Raising a lower bound a few operators at a time: 4 electrons in 5 orbitals of GeN⁺ at 1.54 Å

GeN⁺, with its nuclei 1.54 Å apart along z. We keep 4 electrons in 5 localized ROHF/def2-SVP orbitals of the triplet, and freeze the other 34. Filled in the mean field: 1 = πx(Ge–N). Half filled: 2 = sp(N), 3 = py(N). Empty: 4 = πx*(Ge–N), 5 = σ*(Ge–N).

Let a_p and b_p remove an up and a down electron from orbital p, and E_pq = a_p†a_q + b_p†b_q. Then H = Σ h_pq E_pq + ½ Σ (pq|rs) (E_pq E_rs − δ_qr E_ps) is defined by these rounded integrals, with h_pq = h_qp and (pq|rs) = (qp|rs) = (rs|pq). Any others are set to zero. That can drop small repulsion integrals, apart from their mean field, which we add to h. With that and the rounding, this H is only a model of the active space. Energies are in millihartree.
h11 = −2398, h22 = −2464, h33 = −2475, h44 = −1455, h55 = −1390, h14 = 356, h25 = −195
(11|11) = 580, (11|22) = 538, (11|33) = 551, (11|44) = 355, (11|55) = 401, (22|22) = 649, (22|33) = 570, (22|44) = 334, (22|55) = 389, (33|33) = 641, (33|44) = 336, (33|55) = 409, (44|44) = 356, (44|55) = 336, (55|55) = 385
(12|12) = 31, (13|13) = 29, (14|14) = 78, (15|15) = 23, (23|23) = 36, (24|24) = 14, (25|25) = 38, (34|34) = 7, (35|35) = 22, (45|45) = 25
(11|14) = −122, (11|25) = 62, (22|14) = −126, (22|25) = 82, (33|14) = −121, (33|25) = 70, (44|14) = −2, (55|14) = −31, (55|25) = 20
(12|24) = −15, (12|45) = −2, (13|34) = −10, (14|25) = −37, (15|45) = 4, (24|45) = −4

E₀ is the lowest energy of this finite-basis H for N↑ = 3 up and N↓ = 1 down electrons. Write u_p = a_p†a_p and d_p = b_p†b_p for the occupations. ⟨H⟩ is linear in the moments, the expectation values of normal-ordered products, which make up the reduced density matrices (RDMs). As H is real, we can take the state to be real, so that a product and its adjoint have the same moment. Minimizing ⟨H⟩ over all values of the moments that meet a chosen set of necessary conditions is a semidefinite program, and gives a lower bound (the variational 2-RDM method, or bootstrap).

The N-representability conditions that we impose are:
- Sum rules: ⟨(N↑ − 3)X⟩ = ⟨(N↓ − 1)X⟩ = 0, where X is 1, a_p†a_q or b_p†b_q.
- Box bounds: a product of occupations has a moment between 0 and 1, and any other moment is within ±0.5.
- ⟨A†A⟩ ≥ 0 for each single operator A that is a product of one or two creators or annihilators.
- The square O†O has ⟨O†O⟩ ≥ 0 for every real combination O of the operators in a chosen basis, so that their moment matrix ⟨A†B⟩ is positive semidefinite. It has a block for each way of changing N↑ and N↓: a†a (with b†b and 1), a†b, b†a, aa, ba, bb, a†a†, a†b†, b†b†, a, b, a† and b†. Complete blocks give the P (pair), Q (hole pair) and G (particle–hole) conditions.

This H is small enough to diagonalize, so we do that first. To make a trial state, we take the main kets of the exact lowest state, and optimize and round their amplitudes. This trial state, which we don't normalize, gives an upper bound. In its kets, pq creates the singlet pair a_p†b_q† + a_q†b_p†, pp creates a_p†b_p†, and a lone p creates a_p†.
ψ = 100|11 2 3⟩ − 10|44 2 3⟩ − 9|24 1 3⟩ − 4|23 1 4⟩ − 3|14 3 5⟩ − 2|55 2 3⟩ + |44 3 5⟩
Its energy is U ≈ −6516.109, and its correlation energy, counted from its first ket, is 13.1. The orbitals hold 1.97, 1.00, 1.00, 0.03 and 0.00 electrons. By the gap we mean U minus the lower bound, and by a gain or loss a rise or fall of the lower bound. We also solve with complete blocks beforehand, and use that bound and E₀ to judge our progress and decide when to stop.

We start from 51 operators, and add 8 by a quick search that, after each solve, takes the candidate with the highest estimated gain per operator. That gives this basis:
Complete blocks: a, b, a†, b†
Block a†a: 1, u1, a1†a4, u2, a2†a5, u3, u4, a5†a2, u5, d1, b1†b4, d2, b2†b5, d3, d4, b5†b2, d5
Block a†b: a1†b1, a2†b2, a3†b3, a4†b4, a5†b5
Block b†a: b1†a1, b2†a2, b3†a3, b4†a4, b5†a5
Block ba: b1a1, b4a1, b2a2, b3a3, b1a4, b4a4, b5a5
Block a†b†: a1†b1†, a2†b2†, a3†b3†, a4†b4†, a5†b5†
The bound is then −6612.5.

At each step we look for single operators or small groups that would rule out the current minimizer, and shortlist them, mainly by cheap estimates that use ψ. We try each candidate by solving again, and keep the one that raises the bound most per operator. Those that we show or work through are picked afterwards: the winner, and a sample that favours large gains and violations. Choices are made before rounding, and ties or very near ties are broken arbitrarily. Gains, losses and computed bounds follow from the rounded gaps, so a very small gain or loss shows as zero. Moments, matrix entries, weights and other diagnostics are each rounded from unrounded values, so they can disagree in the last digits, or show as zero when small. Numbers are computed in floating point unless they are called proved. Proved bounds are rounded outwards, and the windows between them come from the printed numbers, as do percentages. By the minimizer we mean the optimal moments, taken near their analytic centre if they aren't unique.

In tables, O combines the new operators, and perhaps some already in the basis, so that its square has a negative average at the minimizer.

Steps 1 and 2, showing only what we keep:
step | gap | add | O | ⟨O†O⟩ | in ψ | gain
1 | 96.4 | a1†b4 | a1†b4 + a3†b3 | −1.0 | <0.01 | 28.8
2 | 67.6 | a4†b1 | a3†b3 − a5†b5 + 0.8 a4†b1 | −1.0 | 0.56 | 26.6

The dual solution is a certificate: it writes ⟨H⟩ as the bound plus nonnegative terms, such as weighted squares. A term's slack is its value in ψ, so the slacks add up to the gap and show where the bound, or ψ, falls short. In a tight certificate, an operator's square can therefore have a large weight only if the operator nearly annihilates ψ. A certificate's split into squares isn't unique, so squares that we quote in different places can come from different splits.

Step 3. The gap is 41.0. We try 19 candidates, and show 12.
(a) The minimizer has ⟨a2†b1†b4a5⟩ = 0.16 (0.03 in ψ; coefficient −74 in ⟨H⟩, counting every term with this moment) and ⟨a1†a2†a5a4⟩ = 0.10 (0.03 in ψ; coefficient −74 in ⟨H⟩). For A = b1†b4, B = a2†a5, C = a4†a1 and D = a5†a2,
⟨A†A⟩ = ⟨d4⟩ − ⟨d1d4⟩ = 0.037
⟨A†B⟩ = ⟨a2†b4†b1a5⟩ = −0.005, ⟨B†B⟩ = ⟨u5⟩ − ⟨u2u5⟩ = 0.005
⟨A†C⟩ = ⟨a1†b1†b4a4⟩ = −0.151, ⟨B†C⟩ = ⟨a1†a2†a5a4⟩ = 0.102, ⟨C†C⟩ = ⟨u1⟩ − ⟨u1u4⟩ = 0.96
⟨A†D⟩ = ⟨a2†b1†b4a5⟩ = 0.157, ⟨B†D⟩ = 0, ⟨C†D⟩ = −⟨a1†a5†a4a2⟩ = 0.00, ⟨D†D⟩ = ⟨u2⟩ − ⟨u2u5⟩ = 0.99
So O = A − 0.8B + 0.2C − 0.2D has ⟨O†O⟩ = −0.030, against 0.044 in ψ.
Adding a4†a1 gains 6.2.
(b) The minimizer has ⟨a4†b2†b4a5⟩ = 0.5 (0.00 in ψ; coefficient −8 in ⟨H⟩), ⟨u4d2⟩ = 0.00 and ⟨u5d4⟩ = 0. For O = b2a4 − b4a5,
⟨O†O⟩ = ⟨u4d2⟩ + ⟨u5d4⟩ − 2⟨a4†b2†b4a5⟩ = 0.00 + 0.00 − 1.00 = −1.00, against less than 0.01 in ψ.
Adding b2a4 and b4a5 would constrain ⟨a4†b2†b4a5⟩, whose box-bound term has slack 4.0. They gain 4.0, though neither helps alone.
(c) The minimizer has ⟨a4†b1†b2a5⟩ = 0.5 (0.00 in ψ; coefficient −4 in ⟨H⟩), ⟨u4d1⟩ = 0.01 and ⟨u5d2⟩ = 0.00. For O = b1a4 − b2a5,
⟨O†O⟩ = ⟨u4d1⟩ + ⟨u5d2⟩ − 2⟨a4†b1†b2a5⟩ = 0.01 + 0.00 − 1.00 = −0.99, against less than 0.01 in ψ.
Adding b2a5 would constrain ⟨a4†b4†b2a5⟩ and ⟨a4†b1†b2a5⟩, whose box-bound terms have slack 4.0 + 2.0 = 6.0. It gains 6.1.
Gains from other candidates: b4†b1 → 5.5; a2†b4 and a4†b5 → 4.0; a2†b5 → 6.1; a5†b2 → 5.2; b2†a5 → 4.1; b5†a2 → 3.2; b5a2 → 6.0; a1†b4† → 0.5; a5†b2† → 0.2.
We keep a4†a1, which moves an electron from πx(Ge–N) to πx*(Ge–N).

Step 4. The gap is 34.8. We try 18 candidates, and show 11.
Slack in each block or other part of the certificate, leaving out any that rounds to zero: box bounds 28.2, single operators 0.6, a†a 5.0, a†b 0.5, ba 0.3, a†b† 0.2.
Terms with most slack, taking at most one from each block: 8.0(0.5 − ⟨a2†b5†b4a4⟩) has 4.0; 8.0(0.5 − ⟨a2†b4†b5a4⟩) has 4.0; 8.0(0.5 − ⟨a4†b4†b2a5⟩) has 4.0.
(a) The minimizer has ⟨a2†b5†b4a4⟩ = 0.5 (0.00 in ψ; coefficient −8 in ⟨H⟩), ⟨u2⟩ = 1.00, ⟨u4⟩ = 0.02, ⟨d4⟩ = 0.04, ⟨d5⟩ = 0.00, ⟨u2d5⟩ = 0.00 and ⟨u4d4⟩ = 0.01. For O = a2†b5† − 0.4 a4†b4†,
⟨O†O⟩ = [1 − ⟨u2⟩ − ⟨d5⟩ + ⟨u2d5⟩] + 0.16[1 − ⟨u4⟩ − ⟨d4⟩ + ⟨u4d4⟩] − 0.8⟨a2†b5†b4a4⟩ = 0.00 + 0.15 − 0.40 = −0.25, against 0.16 in ψ.
Adding a2†b5† would constrain ⟨a2†b5†b4a4⟩, whose box-bound term has slack 4.0. It gains 3.5.
(b) The minimizer has ⟨a2†b4†b5a4⟩ = 0.5 (0.00 in ψ; coefficient −8 in ⟨H⟩). For O = b4†a4 + 0.4 b5†a2,
⟨O†O⟩ = [⟨u4⟩ − ⟨u4d4⟩] + 0.16[⟨u2⟩ − ⟨u2d5⟩] − 0.8⟨a2†b4†b5a4⟩ = 0.01 + 0.16 − 0.40 = −0.23, against 0.16 in ψ.
Adding b5†a2 would constrain ⟨a2†b4†b5a4⟩, whose box-bound term has slack 4.0. It gains 3.4.
(c) The minimizer has ⟨a1†b4†b5a2⟩ = 0.5 (0.00 in ψ; coefficient −4 in ⟨H⟩), ⟨u1⟩ = 0.98 and ⟨u1d4⟩ = 0.03. For O = a1†b4† − a2†b5†,
⟨O†O⟩ = [1 − ⟨u1⟩ − ⟨d4⟩ + ⟨u1d4⟩] + [1 − ⟨u2⟩ − ⟨d5⟩ + ⟨u2d5⟩] − 2⟨a1†b4†b5a2⟩ = 0.01 + 0.00 − 1.00 = −0.99, against less than 0.01 in ψ.
Adding a1†b4† and a2†b5† would constrain ⟨a2†b5†b4a4⟩ and ⟨a1†b4†b5a2⟩, whose box-bound terms have slack 4.0 + 2.0 = 6.0. They gain 6.4, and separately they gain 1.0 and 3.5.
Gains from other candidates: a2†a4 and b4†b5 → 4.0; b4†b1 → 3.7; a2†b5 → 6.0; a5†b2 → 5.1; b2†a5 → 4.0; b5a2 → 6.1; b2a5 → 6.1; b4b1 and b5b2 → 2.0.
We keep b5a2, which takes a pair from sp(N) and σ*(Ge–N). Since b5a2 takes an electron from the nearly empty σ*(Ge–N), it nearly annihilates ψ, and its square averages to only 0.0004 there. The new certificate has b5a2 in the square of b5a5 − 0.42 b4a4 − 0.21 b4a1 + 0.04 b5a2 + …, with weight 265, and its cross terms with b5a2 supply all of the coefficient −8 of ⟨a2†b5†b4a4⟩ in ⟨H⟩.

Step 5. The gap is 28.74. We try 18 candidates, and show 7.
The off-diagonal moments that lower the minimizer's energy most, relative to ψ, are ⟨b1†b4⟩ = 0.058 (0.088 in ψ; coefficient 712 in ⟨H⟩), ⟨a1†a4⟩ = −0.026 (−0.009 in ψ; coefficient 712 in ⟨H⟩), ⟨a2†b1†b4a5⟩ = 0.15 (0.03 in ψ; coefficient −74 in ⟨H⟩) and ⟨u3a2†a5⟩ = −0.03 (0.00 in ψ; coefficient 140 in ⟨H⟩).
The minimizer has ⟨a4†b2†b4a5⟩ = 0.5 (0.00 in ψ; coefficient −8 in ⟨H⟩), ⟨u4d2⟩ = 0.00 and ⟨u5d4⟩ = 0. For O = b2a4 − b4a5,
⟨O†O⟩ = ⟨u4d2⟩ + ⟨u5d4⟩ − 2⟨a4†b2†b4a5⟩ = 0.00 + 0.00 − 1.00 = −1.00, against less than 0.01 in ψ.
Adding b2a4 and b4a5 would constrain ⟨a4†b2†b4a5⟩, whose box-bound term has slack 4.0. They gain 4.00, though neither helps alone.
Other candidates:
add | O | ⟨O†O⟩ | in ψ | gain
a4†a5, b4†b2 | a4†a5 − b4†b2 | −0.94 | 0.001 | 3.87
a2†b5 | a1†b4 + a2†b5 | −1.0 | 0.01 | 5.98
a5†b2 | a4†b4 + a5†b2 | −0.92 | 0.008 | 5.03
b2†a5 | b2†a5 + b4†a4 | −1.0 | <0.01 | 4.00
b5†a2 | b4†a4 + 0.4 b5†a2 | −0.24 | 0.16 | 3.35
b2a5 | b1a4 − b2a5 | −1.0 | <0.01 | 6.00
We keep b2a5, which takes a pair from sp(N) and σ*(Ge–N). Since b2a5 takes an electron from the nearly empty σ*(Ge–N), it nearly annihilates ψ, and its square averages to about 0 there. The new certificate has b2a5 in the square of b5a5 − 0.29 b4a4 − 0.15 b1a4 + 0.05 b2a5 + …, with weight 259, and its cross terms with b2a5 supply all of the coefficient −8 of ⟨a4†b4†b2a5⟩ in ⟨H⟩.

Step 6. The gap is 22.74. We try 17 candidates, and show 9.
(a) The minimizer has ⟨a4†b2†b4a5⟩ = 0.5 (0.00 in ψ; coefficient −8 in ⟨H⟩), ⟨d2⟩ = 0.05, ⟨d4⟩ = 0.04, ⟨u4d4⟩ = 0.01 and ⟨u5d2⟩ = 0.00. For O = a4†b4 + a5†b2,
⟨O†O⟩ = [⟨d4⟩ − ⟨u4d4⟩] + [⟨d2⟩ − ⟨u5d2⟩] − 2⟨a4†b2†b4a5⟩ = 0.03 + 0.05 − 1.00 = −0.92, against 0.008 in ψ.
Adding a5†b2 would constrain ⟨a4†b2†b4a5⟩ and ⟨a4†b2†b1a5⟩, whose box-bound terms have slack 4.0 + 2.0 = 6.0. It gains 5.04.
(b) The minimizer has ⟨a1†b5†b4a2⟩ = 0.5 (0.00 in ψ; coefficient −4 in ⟨H⟩), ⟨d5⟩ = 0.00, ⟨u1d4⟩ = 0.03 and ⟨u2d5⟩ = 0.00. For O = a1†b4 + a2†b5,
⟨O†O⟩ = [⟨d4⟩ − ⟨u1d4⟩] + [⟨d5⟩ − ⟨u2d5⟩] − 2⟨a1†b5†b4a2⟩ = 0.01 + 0.00 − 1.00 = −0.99, against 0.01 in ψ.
Adding a2†b5 would constrain ⟨a2†b4†b5a4⟩ and ⟨a1†b5†b4a2⟩, whose box-bound terms have slack 4.0 + 2.0 = 6.0. It gains 5.98.
(c) The minimizer has ⟨u4⟩ = 0.02 and ⟨u5⟩ = 0.00. For O = b2†a5 + b4†a4,
⟨O†O⟩ = [⟨u5⟩ − ⟨u5d2⟩] + [⟨u4⟩ − ⟨u4d4⟩] − 2⟨a4†b2†b4a5⟩ = 0.00 + 0.01 − 1.00 = −0.99, against less than 0.01 in ψ.
Adding b2†a5 would constrain ⟨a4†b2†b4a5⟩, whose box-bound term has slack 4.0. It gains 4.00.
Gains from other candidates: a2†a4 and b5†b4 → 3.95; b4†b1 → 3.59; b1†a4 → 0.61; b4a2 and b5a4 → 4.00; b2a4 and b4a5 → 4.00; b4b1 and b5b2 → 2.00.
We keep a2†b5, which moves an electron from σ*(Ge–N) to sp(N) and flips its spin.

Step 7. The gap is 16.76. We try 15 candidates, and show 8.
The minimizer has ⟨a1†a4†a5a2⟩ = 0.5 (0.00 in ψ; coefficient −4 in ⟨H⟩), ⟨u1⟩ = 0.98, ⟨u2⟩ = 1.00, ⟨u4⟩ = 0.02, ⟨u5⟩ = 0.00, ⟨u1u4⟩ = 0.00 and ⟨u2u5⟩ = 0. For O = a1†a4† − a2†a5†,
⟨O†O⟩ = [1 − ⟨u1⟩ − ⟨u4⟩ + ⟨u1u4⟩] + [1 − ⟨u2⟩ − ⟨u5⟩ + ⟨u2u5⟩] − 2⟨a1†a4†a5a2⟩ = 0.00 + 0.00 − 1.00 = −1.00, against less than 0.01 in ψ.
Adding a1†a4† and a2†a5† would constrain ⟨a1†a4†a5a2⟩, whose box-bound term has slack 2.0. They gain 2.00.
Other candidates:
add | O | ⟨O†O⟩ | in ψ | gain
a4†a5, b4†b2 | a4†a5 − b4†b2 | −0.94 | 0.001 | 3.88
b4†b1 | a2†a5 − 0.2 b4†b1 | −0.019 | 0.029 | 3.59
a5†b2 | a4†b4 + a5†b2 | −0.92 | 0.008 | 5.05
b1†a4 | b5†a5 − 0.8 b1†a4 | −0.041 | 0.011 | 0.62
b2†a5 | b2†a5 + b4†a4 | −1.0 | <0.01 | 4.00
b2a4, b4a5 | b2a4 − b4a5 | −1.0 | <0.01 | 4.00
a1†b4† | a1†b4† − a2†b2† | −0.063 | 0.0031 | 0.90
We keep a5†b2, which moves an electron from sp(N) to σ*(Ge–N) and flips its spin. The new certificate has a5†b2 in the square of a2†b2 − 0.4 a5†b5 + 0.28 a4†b4 + 0.25 a5†b2 + …, with weight 57, and its cross terms with a5†b2 supply all of the coefficient −8 of ⟨a4†b2†b4a5⟩ in ⟨H⟩.

Step 8. The gap is 11.71. We try 13 candidates, and show 7.
Slack by part: box bounds 4.2, single operators 0.5, a†a 5.2, a†b 1.2, ba 0.4, a†b† 0.2.
(a) The minimizer has ⟨a1†a4†a5a2⟩ = 0.5 (0.00 in ψ; coefficient −4 in ⟨H⟩), ⟨u4⟩ = 0.02, ⟨u5⟩ = 0.00, ⟨u1u5⟩ = 0.00 and ⟨u2u4⟩ = 0.02. For O = a1†a5 + a2†a4,
⟨O†O⟩ = [⟨u5⟩ − ⟨u1u5⟩] + [⟨u4⟩ − ⟨u2u4⟩] − 2⟨a1†a4†a5a2⟩ = 0.00 + 0.00 − 1.00 = −1.00, against less than 0.01 in ψ.
Adding a1†a5 and a2†a4 gains 2.00, though neither helps alone.
(b) The minimizer has ⟨b1†b4†b5b2⟩ = 0.5 (0.00 in ψ; coefficient −4 in ⟨H⟩), ⟨d1d4⟩ = 0 and ⟨d2d5⟩ = 0. For O = b4b1 − b5b2,
⟨O†O⟩ = ⟨d1d4⟩ + ⟨d2d5⟩ − 2⟨b1†b4†b5b2⟩ = 0.00 + 0.00 − 1.00 = −1.00, against 0 in ψ.
Adding b4b1 and b5b2 gains 2.00.
(c) The minimizer has ⟨a2†b1†b4a5⟩ = 0.158 (0.03 in ψ; coefficient −74 in ⟨H⟩), ⟨u5⟩ = 0.005, ⟨d1⟩ = 0.84 and ⟨u2u5⟩ = 0. For O = a2†a5 − 0.2 b4†b1,
⟨O†O⟩ = [⟨u5⟩ − ⟨u2u5⟩] + 0.04[⟨d1⟩ − ⟨d1d4⟩] − 0.4⟨a2†b1†b4a5⟩ = 0.005 + 0.034 − 0.063 = −0.024, against 0.029 in ψ.
Adding b4†b1 gains 4.29.
Gains from other candidates: a2†a1 and a4†a5 → 1.98; b2†a5 → 0.30; a4a1 and a5a2 → 2.00; a1†a4† and a2†a5† → 2.00.
We keep b4†b1, which moves an electron from πx(Ge–N) to πx*(Ge–N). To see why a1†a4 and b4†b1 go together, note that a1†a4|44 2 3⟩ = b4†b1|11 2 3⟩. These kets have amplitudes −10 and 100 in ψ, so they cancel in a1†a4 + 0.1 b4†b1. Its square averages to 0.0010 in ψ, against 0.011 for a1†a4 alone.

Step 9. The gap is 7.42. We try 12 candidates, and show 8.
Terms with most slack: 4.0(0.5 − ⟨a1†a4†a5a2⟩) has 2.0; 4.0(0.5 − ⟨b1†b4†b5b2⟩) has 2.0.
(a) The minimizer has ⟨a1†a4†a5a2⟩ = 0.5 (0.00 in ψ; coefficient −4 in ⟨H⟩), ⟨u1u4⟩ = 0.00 and ⟨u2u5⟩ = 0. For O = a4a1 − a5a2,
⟨O†O⟩ = ⟨u1u4⟩ + ⟨u2u5⟩ − 2⟨a1†a4†a5a2⟩ = 0.00 + 0.00 − 1.00 = −1.00, against less than 0.01 in ψ.
Adding a4a1 and a5a2 would constrain ⟨a1†a4†a5a2⟩, whose box-bound term has slack 2.0. They gain 2.00.
(b) The minimizer has ⟨b1†b4†b5b2⟩ = 0.5 (0.00 in ψ; coefficient −4 in ⟨H⟩), ⟨d1d4⟩ = 0 and ⟨d2d5⟩ = 0. For O = b4b1 − b5b2,
⟨O†O⟩ = ⟨d1d4⟩ + ⟨d2d5⟩ − 2⟨b1†b4†b5b2⟩ = 0.00 + 0.00 − 1.00 = −1.00, against 0 in ψ.
Adding b4b1 and b5b2 would constrain ⟨b1†b4†b5b2⟩, whose box-bound term has slack 2.0. They gain 2.00.
Gains from other candidates: a2†a1 and a4†a5 → 1.97; b1†b5 and b2†b4 → 1.98; b1†a4 → 0.36; b2†a5 → 0.06; a1†a4† and a2†a5† → 2.00; a1†b4† → 0.45.
We keep a4a1 and a5a2.

Step 10. The gap is 5.42. We try 12 candidates, and show 8.
Terms with most slack: 4.0(0.5 − ⟨b1†b4†b5b2⟩) has 2.0; the square of a2†a5 + 0.55 b2†b5 + 0.45 u2 − 0.62 + … with weight 245 has 1.2.
(a) The minimizer has ⟨a4†b5†b1a5⟩ = −0.024 (0.000 in ψ; coefficient 8 in ⟨H⟩), ⟨u4⟩ = 0.017, ⟨u5⟩ = 0.007, ⟨u4d1⟩ = 0.003 and ⟨u5d5⟩ = 0.001. For O = b5†a5 − 0.8 b1†a4,
⟨O†O⟩ = [⟨u5⟩ − ⟨u5d5⟩] + 0.64[⟨u4⟩ − ⟨u4d1⟩] + 1.6⟨a4†b5†b1a5⟩ = 0.006 + 0.009 − 0.038 = −0.023, against 0.011 in ψ.
Adding b1†a4 gains 0.36.
(b) The minimizer has ⟨b1†b4†b5b2⟩ = 0.5 (0.00 in ψ; coefficient −4 in ⟨H⟩), ⟨d4⟩ = 0.02, ⟨d5⟩ = 0.00, ⟨d1d5⟩ = 0 and ⟨d2d4⟩ = 0. For O = b1†b5 + b2†b4,
⟨O†O⟩ = [⟨d5⟩ − ⟨d1d5⟩] + [⟨d4⟩ − ⟨d2d4⟩] − 2⟨b1†b4†b5b2⟩ = 0.00 + 0.02 − 1.00 = −0.98, against 0.02 in ψ.
Adding b1†b5 and b2†b4 gains 1.98, though neither helps alone.
(c) The minimizer has ⟨d1d4⟩ = 0 and ⟨d2d5⟩ = 0. For O = b4b1 − b5b2,
⟨O†O⟩ = ⟨d1d4⟩ + ⟨d2d5⟩ − 2⟨b1†b4†b5b2⟩ = 0.00 + 0.00 − 1.00 = −1.00, against 0 in ψ.
Adding b4b1 and b5b2 gains 2.00.
Gains from other candidates: b1†b2 and b5†b4 → 1.87; b2†a5 → 0.06; b5a4 and b1a5 → 0.48; a1†b4† → 0.45; b1†b4† and b2†b5† → 1.02.
We keep b4b1 and b5b2.

Step 11. The gap is 3.42. We try 13 candidates, and show 8.
Terms with most slack: the square of a2†a5 + 0.55 b2†b5 + 0.45 u2 − 0.62 + … with weight 245 has 1.2; the square of a2†b2 − 0.8 a5†b5 + 0.18 a3†b3 − 0.16 a1†b1 + … with weight 112 has 0.5.
(a) The minimizer has ⟨d2⟩ = 0.043 (0.00 in ψ), ⟨a1†b4†b2a2⟩ = 0.013 (0.000 in ψ; coefficient −30 in ⟨H⟩), ⟨u1⟩ = 0.986, ⟨u2⟩ = 0.993, ⟨d4⟩ = 0.023, ⟨u1d4⟩ = 0.012 and ⟨u2d2⟩ = 0.037. For O = a2†b2† − 0.9 a1†b4†,
⟨O†O⟩ = [1 − ⟨u2⟩ − ⟨d2⟩ + ⟨u2d2⟩] + 0.81[1 − ⟨u1⟩ − ⟨d4⟩ + ⟨u1d4⟩] − 1.8⟨a1†b4†b2a2⟩ = 0.001 + 0.002 − 0.023 = −0.020, against 0.0029 in ψ.
Adding a1†b4† gains 0.45.
(b) The minimizer has ⟨a4†b2†b1a5⟩ = 0.10 (0.00 in ψ; coefficient −4 in ⟨H⟩), ⟨u4⟩ = 0.02, ⟨u5⟩ = 0.01, ⟨u4d1⟩ = 0.00 and ⟨u5d2⟩ = 0.01. For O = b2†a5 + 0.9 b1†a4,
⟨O†O⟩ = [⟨u5⟩ − ⟨u5d2⟩] + 0.81[⟨u4⟩ − ⟨u4d1⟩] − 1.8⟨a4†b2†b1a5⟩ = 0.000 + 0.016 − 0.180 = −0.164, against 0.013 in ψ.
Adding b1†a4 and b2†a5 gains 0.54, and separately they gain 0.36 and 0.06.
(c) The minimizer has ⟨u2d4⟩ = 0.023 (0.018 in ψ) and ⟨a2†b1†b4a5⟩ = 0.058 (0.029 in ψ; coefficient −74 in ⟨H⟩). For A = a2†b4 and B = a5†b1,
⟨A†A⟩ = ⟨d4⟩ − ⟨u2d4⟩ = 0
⟨A†B⟩ = −⟨a2†b1†b4a5⟩ = −0.058, ⟨B†B⟩ = ⟨d1⟩ − ⟨u5d1⟩ = 0.93
So O = A + 0.06B has ⟨O†O⟩ = −0.0036, against 0.0010 in ψ.
Adding a2†b4 and a5†b1 gains 0.78, though neither helps alone.
Gains from other candidates: a1†b2 and a1†b5 → 0.34; b1†a4 → 0.36; b2†a5 → 0.06; b2a4 and b1a5 → 0.21; b5a4 and b1a5 → 0.48.
We keep a1†b4†, which puts a pair into πx(Ge–N) and πx*(Ge–N).

Step 12. The gap is 2.972. We try 13 candidates, and show 8.
Slack by part: box bounds 0.20, single operators 0.41, a†a 1.65, a†b 0.38, aa 0.06, ba 0.13, a†b† 0.14.
(a) The minimizer has ⟨a4†b2†b1a5⟩ = 0.040 (0.00 in ψ; coefficient −4 in ⟨H⟩), ⟨u4d2⟩ = 0.00 and ⟨u5d1⟩ = 0. For O = b2a4 − b1a5,
⟨O†O⟩ = ⟨u4d2⟩ + ⟨u5d1⟩ − 2⟨a4†b2†b1a5⟩ = 0.000 + 0.000 − 0.080 = −0.080, against 0.0033 in ψ.
Adding b2a4 and b1a5 gains 0.060, though neither helps alone.
(b) The minimizer has ⟨a4†b5†b1a5⟩ = −0.018 (0.000 in ψ; coefficient 8 in ⟨H⟩), ⟨u4d5⟩ = 0 and ⟨u5d1⟩ = 0. For O = b5a4 + b1a5,
⟨O†O⟩ = ⟨u4d5⟩ + ⟨u5d1⟩ + 2⟨a4†b5†b1a5⟩ = 0.000 + 0.000 − 0.036 = −0.036, against 0.0009 in ψ.
Adding b5a4 and b1a5 gains 0.373, though neither helps alone.
(c) The minimizer has ⟨u2d4⟩ = 0.022 (0.018 in ψ) and ⟨a2†b1†b4a5⟩ = 0.055 (0.029 in ψ; coefficient −74 in ⟨H⟩). For A = a2†b4 and B = a5†b1,
⟨A†A⟩ = ⟨d4⟩ − ⟨u2d4⟩ = 0
⟨A†B⟩ = −⟨a2†b1†b4a5⟩ = −0.055, ⟨B†B⟩ = ⟨d1⟩ − ⟨u5d1⟩ = 0.96
So O = A + 0.06B has ⟨O†O⟩ = −0.0031, against 0.0010 in ψ.
Adding a2†b4 and a5†b1 gains 0.617, though neither helps alone.
Gains from other candidates: b1†a4 → 0.286; b1†a4 and b2†a5 → 0.343; b2†a5 → 0.015; b4b2 and b5b4 → 0.350; a2†b5† → 0.006.
We keep a2†b4 and a5†b1. Note that a2†b4|14 3 5⟩ = a5†b1|11 2 3⟩. These kets have amplitudes −3 and 100 in ψ, so they cancel in a2†b4 + 0.03 a5†b1. Its square averages to 0.00010 in ψ, against 0.0010 for a2†b4 alone. The new certificate has a5†b1 in the square of a2†b4 + 0.03 a5†b1, with weight 380, and its cross terms with a5†b1 supply −26 of the coefficient −74 of ⟨a2†b1†b4a5⟩ in ⟨H⟩.

Step 13. The gap is 2.355. We try 17 candidates, and show 11.
Terms with most slack: the square of a2†a5 + 0.85 b2†b5 − 0.63 b1†b4 − 0.56 a1†a4 + … with weight 153 has 0.8; the square of a5†b5 − 0.87 a2†b2 − 0.32 a3†b3 + 0.22 a1†b4 + … with weight 113 has 0.38.
(a) The minimizer has ⟨d1⟩ = 0.952 (0.977 in ψ). For A = a2†b1 and B = a5†b4,
⟨A†A⟩ = ⟨d1⟩ − ⟨u2d1⟩ = 0
⟨A†B⟩ = −⟨a2†b4†b1a5⟩ = 0.0065, ⟨B†B⟩ = ⟨d4⟩ − ⟨u5d4⟩ = 0.020
So O = A − 0.3B has ⟨O†O⟩ = −0.0021, against 0.00071 in ψ.
Adding a2†b1 and a5†b4 gains 0.693, and separately they gain 0.041 and 0.119.
(b) The minimizer has ⟨a4†b5†b1a5⟩ = −0.023 (0.000 in ψ; coefficient 8 in ⟨H⟩), ⟨u4⟩ = 0.018, ⟨u5⟩ = 0.005, ⟨u4d1⟩ = 0.003 and ⟨u5d5⟩ = 0.001. For O = b5†a5 − 0.8 b1†a4,
⟨O†O⟩ = [⟨u5⟩ − ⟨u5d5⟩] + 0.64[⟨u4⟩ − ⟨u4d1⟩] + 1.6⟨a4†b5†b1a5⟩ = 0.004 + 0.010 − 0.037 = −0.023, against 0.011 in ψ.
Adding b1†a4 gains 0.289.
(c) The minimizer has ⟨d4b2†b5⟩ = 0.0041 (0.000 in ψ; coefficient 8 in ⟨H⟩), ⟨d2d4⟩ = 0 and ⟨d4d5⟩ = 0. For O = b4b2 + b5b4,
⟨O†O⟩ = ⟨d2d4⟩ + ⟨d4d5⟩ − 2⟨d4b2†b5⟩ = 0.0000 + 0.0000 − 0.0082 = −0.0082, against 0 in ψ.
Adding b4b2 and b5b4 gains 0.440, though neither helps alone.
Gains from other candidates: a1†b2 → 0.046; a1†b5 → 0.015; a2†b1 → 0.041; a5†b4 → 0.119; b2†a5 → 0.010; b2a4 and b1a5 → 0.154; b5a4 and b1a5 → 0.424; a4†b1† → 0.082.
We keep a2†b1 and a5†b4. The new certificate has a5†b4 in the square of a2†b1 − 0.4 a2†b4 − 0.38 a5†b4 + …, with weight 252.

Step 14. The gap is 1.662. We try 14 candidates, and show 8.
(a) The minimizer has ⟨a4†b2†b1a5⟩ = 0.14 (0.00 in ψ; coefficient −4 in ⟨H⟩), ⟨u4d2⟩ = 0.00 and ⟨u5d1⟩ = 0. For O = b2a4 − b1a5,
⟨O†O⟩ = ⟨u4d2⟩ + ⟨u5d1⟩ − 2⟨a4†b2†b1a5⟩ = 0.00 + 0.00 − 0.28 = −0.28, against 0.003 in ψ.
Adding b2a4 and b1a5 gains 0.266, though neither helps alone.
(b) The minimizer has ⟨d4b2†b5⟩ = 0.0042 (0.000 in ψ; coefficient 8 in ⟨H⟩), ⟨d2d4⟩ = 0 and ⟨d4d5⟩ = 0. For O = b4b2 + b5b4,
⟨O†O⟩ = ⟨d2d4⟩ + ⟨d4d5⟩ − 2⟨d4b2†b5⟩ = 0.0000 + 0.0000 − 0.0084 = −0.0084, against 0 in ψ.
Adding b4b2 and b5b4 gains 0.501, though neither helps alone.
(c) The minimizer has ⟨u4⟩ = 0.02, ⟨u5⟩ = 0.00, ⟨u4d1⟩ = 0.00 and ⟨u5d2⟩ = 0.00. For O = b1†a4 + b2†a5,
⟨O†O⟩ = [⟨u4⟩ − ⟨u4d1⟩] + [⟨u5⟩ − ⟨u5d2⟩] − 2⟨a4†b2†b1a5⟩ = 0.02 + 0.00 − 0.28 = −0.26, against 0.016 in ψ.
Adding b1†a4 and b2†a5 gains 0.374, and separately they gain 0.214 and 0.070.
Gains from other candidates: a4†a5 and b1†b2 → 0.237; a1†b5 → 0.019; b1†a4 → 0.214; b2†a5 → 0.070; b5a4 and b1a5 → 0.305.
We keep b4b2 and b5b4. The new certificate has b4b2 in the square of b4b2 + 0.23 b5b4, with weight 418.

Step 15. The gap is 1.161. We try 17 candidates, and show 10.
Terms with most slack: the square of a1†a4 + 0.9 b1†b4 + 0.69 u4 − 0.65 a2†a5 + … with weight 133 has 0.32; the square of a5†b5 − 0.83 a2†b2 − 0.48 a3†b3 − 0.22 a2†b5 + … with weight 128 has 0.24; the square of a5a2 + … with weight 242 has 0.09.
(a) The minimizer has ⟨a4†b2†b1a5⟩ = 0.15 (0.00 in ψ; coefficient −4 in ⟨H⟩), ⟨u5⟩ = 0.00, ⟨d2⟩ = 0.03, ⟨u4u5⟩ = 0 and ⟨d1d2⟩ = 0. For O = a4†a5 − 0.9 b1†b2,
⟨O†O⟩ = [⟨u5⟩ − ⟨u4u5⟩] + 0.81[⟨d2⟩ − ⟨d1d2⟩] − 1.8⟨a4†b2†b1a5⟩ = 0.00 + 0.02 − 0.27 = −0.25, against 0.003 in ψ.
Adding a4†a5 and b1†b2 gains 0.233, though neither helps alone.
(b) The minimizer has ⟨b1†b5†b4b2⟩ = 0.0016 (0.0000 in ψ; coefficient 70 in ⟨H⟩), ⟨d1d5⟩ = 0 and ⟨d2d4⟩ = 0. For O = b5b1 − b4b2,
⟨O†O⟩ = ⟨d1d5⟩ + ⟨d2d4⟩ − 2⟨b1†b5†b4b2⟩ = 0.0000 + 0.0000 − 0.0032 = −0.0032, against 0 in ψ.
Adding b5b1 gains 0.150.
(c) The minimizer has ⟨d1⟩ = 0.943 (0.977 in ψ). For A = a2†b1 and B = a4†b2,
⟨A†A⟩ = ⟨d1⟩ − ⟨u2d1⟩ = 0.0014
⟨A†B⟩ = −⟨a2†b2†b1a4⟩ = −0.0104, ⟨B†B⟩ = ⟨d2⟩ − ⟨u4d2⟩ = 0.033
So O = A + 0.3B has ⟨O†O⟩ = −0.0019, against 0.00088 in ψ.
Adding a4†b2 gains 0.256.
Gains from other candidates: a1†b2 → 0.060; a4†b5 → 0.149; b1†a4 → 0.122; b1†a4 and b2†a5 → 0.263; b2†a5 → 0.088; b2a4 and b1a5 → 0.257; b2b1 → 0.014.
We keep a4†b2, which moves an electron from sp(N) to πx*(Ge–N) and flips its spin.

Step 16. The gap is 0.905. We try 16 candidates, and show 9.
add | O | ⟨O†O⟩ | in ψ | gain
a1†b5 | a1†b5 − 0.9 a2†b4 − 0.06 a5†b1 | −0.0016 | 0.00024 | 0.041
a4†b5 | a2†b1 − 0.9 a4†b5 − 0.5 a5†b4 + 0.05 a5†b1 | −0.0029 | 0.00003 | 0.077
b1†a4 | b5†a5 − 0.7 b1†a4 | −0.010 | 0.0086 | 0.048
a2a1, a5a1, a5a4 | a5a4 + 0.3 a5a1 − 0.04 a2a1 | −0.0018 | 0.00012 | 0.106
a2a1, a5a4 | a5a4 − 0.04 a2a1 | −0.0013 | 0.00028 | 0.073
b2a4, b1a5 | b2a4 − b1a5 | −0.16 | 0.003 | 0.074
b5b1 | b5b1 − b4b2 | −0.0017 | 0 | 0.049
a1†a2†, a4†a5† | a1†a2† − 0.04 a4†a5† | −0.0013 | 0.00028 | 0.085
a4†b1† | a1†b1† + 0.9 a3†b3† − 0.3 a4†b1† + 0.08 a4†b4† + 0.03 a5†b5† | −0.00074 | 0.00021 | 0.054
We keep a4†b5, which moves an electron from σ*(Ge–N) to πx*(Ge–N) and flips its spin.

Step 17. The gap is 0.828. We try 14 candidates, and show 5.
Terms with most slack: the square of a1†a4 + 0.92 b1†b4 − 0.65 a2†a5 + 0.5 u4 + … with weight 166 has 0.20; the square of a2†b2 − 0.91 a5†b5 + 0.56 a2†b5 + 0.42 a3†b3 + … with weight 102 has 0.16.
add | O | ⟨O†O⟩ | in ψ | gain
a4†a5, b1†b2 | a4†a5 − 0.9 b1†b2 | −0.17 | 0.003 | 0.090
b1†a4 | b5†a5 − 0.7 b1†a4 | −0.013 | 0.0086 | 0.051
b1†a4, b2†a5 | b1†a4 + b2†a5 | −0.20 | 0.016 | 0.109
b2†a5 | b2†a5 + 0.9 b4†a4 | −0.015 | 0.0036 | 0.032
b2a4, b1a5 | b2a4 − b1a5 | −0.22 | 0.003 | 0.103
We keep b1†a4 and b2†a5.

With 23 operators added, the bound is −6516.828 and the gap is 0.719. We stop here to keep the program small.

Gains from completing one block: a†a → 0.401; a†b → 0.180; b†a → 0.054; aa → 0.142; ba → 0.250; bb → 0.018; a†a† → 0.149; a†b† → 0.062; b†b† → 0.000.
Completing every block, which gives all of P, Q and G, would leave a gap of 0.155. Adding the T1 and T2 conditions as well, ⟨O†O + OO†⟩ ≥ 0 for every cubic O, would leave 0.148.

Call an orbital full if it holds over 1.5 electrons in ψ, empty if under 0.5, and otherwise half-full. This is what the bound loses when a whole class of operators is taken out of the basis, leaving aside the constant and any linear operators:
takes electrons from | puts them into | operators | loss
full | full | 4 | 83.1
empty | full | 4 | 127.7
half-full | half-full | 8 | 192.6
empty | half-full | 5 | 95.4
full | empty | 4 | 14.26
empty | empty | 10 | 108.4
half-full | empty | 4 | 4.08
full | half-full | 1 | 0.705
empty, full | – | 4 | 16.72
empty, half-full | – | 5 | 6.55
full, full | – | 1 | 1.977
half-full, half-full | – | 2 | 11.43
empty, empty | – | 3 | 4.54
– | full, full | 1 | 16.61
– | empty, full | 1 | 0.073
– | half-full, half-full | 2 | 17.63
– | empty, empty | 2 | 0.300

The sum-of-squares certificate for the conditions that we chose, rounded to rational numbers and verified in exact arithmetic, proves E₀ ≥ −6516.829. These are some of its main squares:
weight | operator | slack
264 | a2†b2 − 0.15 a3†b3 − 0.13 a1†b1 − 0.06 a4†b4 + … | 0.03
248 | a1†b4 − 0.42 a4†b4 − 0.06 a4†b1 − 0.04 a1†b1 + … | 0.0004
244 | a2†a5 − 0.59 b1†b4 + 0.31 d2 − 0.25 u4 + … | 0.09
218 | a1†a4 + 0.47 b1†b4 − 0.39 d1 − 0.34 d2 + … | 0.11
105 | a1†b1† − 0.39 a1†b4† + 0.25 a2†b2† + 0.1 a4†b4† + … | 0.03
53 | u5 + 0.71 d2 + 0.71 d1 − 1.28 + … | 0.05
Note that a1†b4|44 2 3⟩ = −a4†b1|11 2 3⟩. These kets have amplitudes −10 and 100 in ψ, so they cancel in a1†b4 − 0.1 a4†b1. Its square averages to 0.00010 in ψ, against 0.010 for a1†b4 alone.

With the trial state, we have proved −6516.829 ≤ E₀ ≤ −6516.109, a window of 0.720, or 5.5% of ψ's correlation energy. Our earlier diagonalization gave E₀ ≈ −6516.257, so the lower bound is off by 0.572 and the upper by 0.148.